Proving the ground-state spin of a dimer of σ-, π- and δ-bonded ions with four electrons as the hopping varies

The cluster has eight orbitals and four electrons, with model parameters in eV:
- ion A: orbitals σ, π, π′ and δ at ε = 0; U = 4, J = 0.8
- ion B: orbitals σ, π, π′ and δ at ε = −2; U = 4, J = 0.8
Each atom has Σ εᵢnᵢ + U Σ nᵢ↑nᵢ↓, plus Kanamori's (U − 5J/2)nᵢnⱼ − 2J Sᵢ·Sⱼ + J(c†ᵢ↑c†ᵢ↓cⱼ↓cⱼ↑ + h.c.) for each pair of its orbitals. The hopping −t Σσ (c†ᵢσ cⱼσ + h.c.) has t = 1.2 for A(σ)–B(σ); t = 0.6 for A(π)–B(π) and A(π′)–B(π′); t = 0.15 for A(δ)–B(δ).

Let H(λ) be this Hamiltonian with every hopping multiplied by λ. E(S) is the finite model's lowest energy with four electrons and total spin S. Which spin is lowest at each point of 1 ≤ λ ≤ 2?

Lower bounds are rounded down, intervals where the spin is proved are rounded inwards, and those that contain a crossing outwards. Percentages come from the printed intervals.

Values on a grid prove nothing in between, but each E is a minimum of functions linear in λ, and so is concave. It therefore lies above the chord through any two lower bounds, between their points, and below the straight line ⟨H(λ)⟩ of any one trial state, whose slope is that state's hopping energy per unit λ. The lower bounds below come from verified Cholesky factorizations (the numbers of multiplets are 378 for S = 1 and 70 for S = 2; 0.2 s in all), and the lines from the lowest state at each point, rounded upwards.

λ | E(1) ≥ | line above E(1) | E(2) ≥ | line above E(2) | other spins ≥
1 | −2.7204 | −0.1401 − 2.5802λ | −3.0429 | −0.8129 − 2.2298λ | −2.1893
1.5 | −4.1324 | 0.3814 − 3.009λ | −4.1837 | −0.6989 − 2.3231λ | −3.5476
1.57 | −4.3443 | 0.4382 − 3.0461λ | −4.3467 | −0.6851 − 2.3321λ | −3.7536
2 | −5.6925 | 0.7251 − 3.2087λ | −5.3593 | −0.6094 − 2.3748λ | −5.0720

The lines above E(2) from λ = 1 and 1.5 meet at λ ≈ 1.22186, at a height of −3.5374. The nearest rival chord, under E(1), is at −3.3469 there and clears both ends too, so S = 2 on that whole interval. Between λ = 2 and 1.57, the chord under E(2) minus the line 0.7251 − 3.2087λ above E(1) goes from 0.3330 to −0.034141, which gives S = 1 from 2 down to 1.610. The points were chosen one at a time, each near the middle of a long stretch that was still open. Using every interval's chords and the lines from its two ends, they decide this much:

point added | proved | share of the range left open
1 and 2 | S = 2 on (1, 1.44); S = 1 on (1.63, 2) | 19%
1.5 | S = 2 on (1, 1.564); S = 1 on (1.579, 2) | 1.5%
1.57 | S = 2 on (1, 1.5727); S = 1 on (1.5737, 2) | 0.10%

The quintet and the triplet cross somewhere in 1.5727 ≤ λ ≤ 1.5737. At λ = 1.57 their lines' slopes are −2.3321 and −3.0461, so raising λ favours the triplet.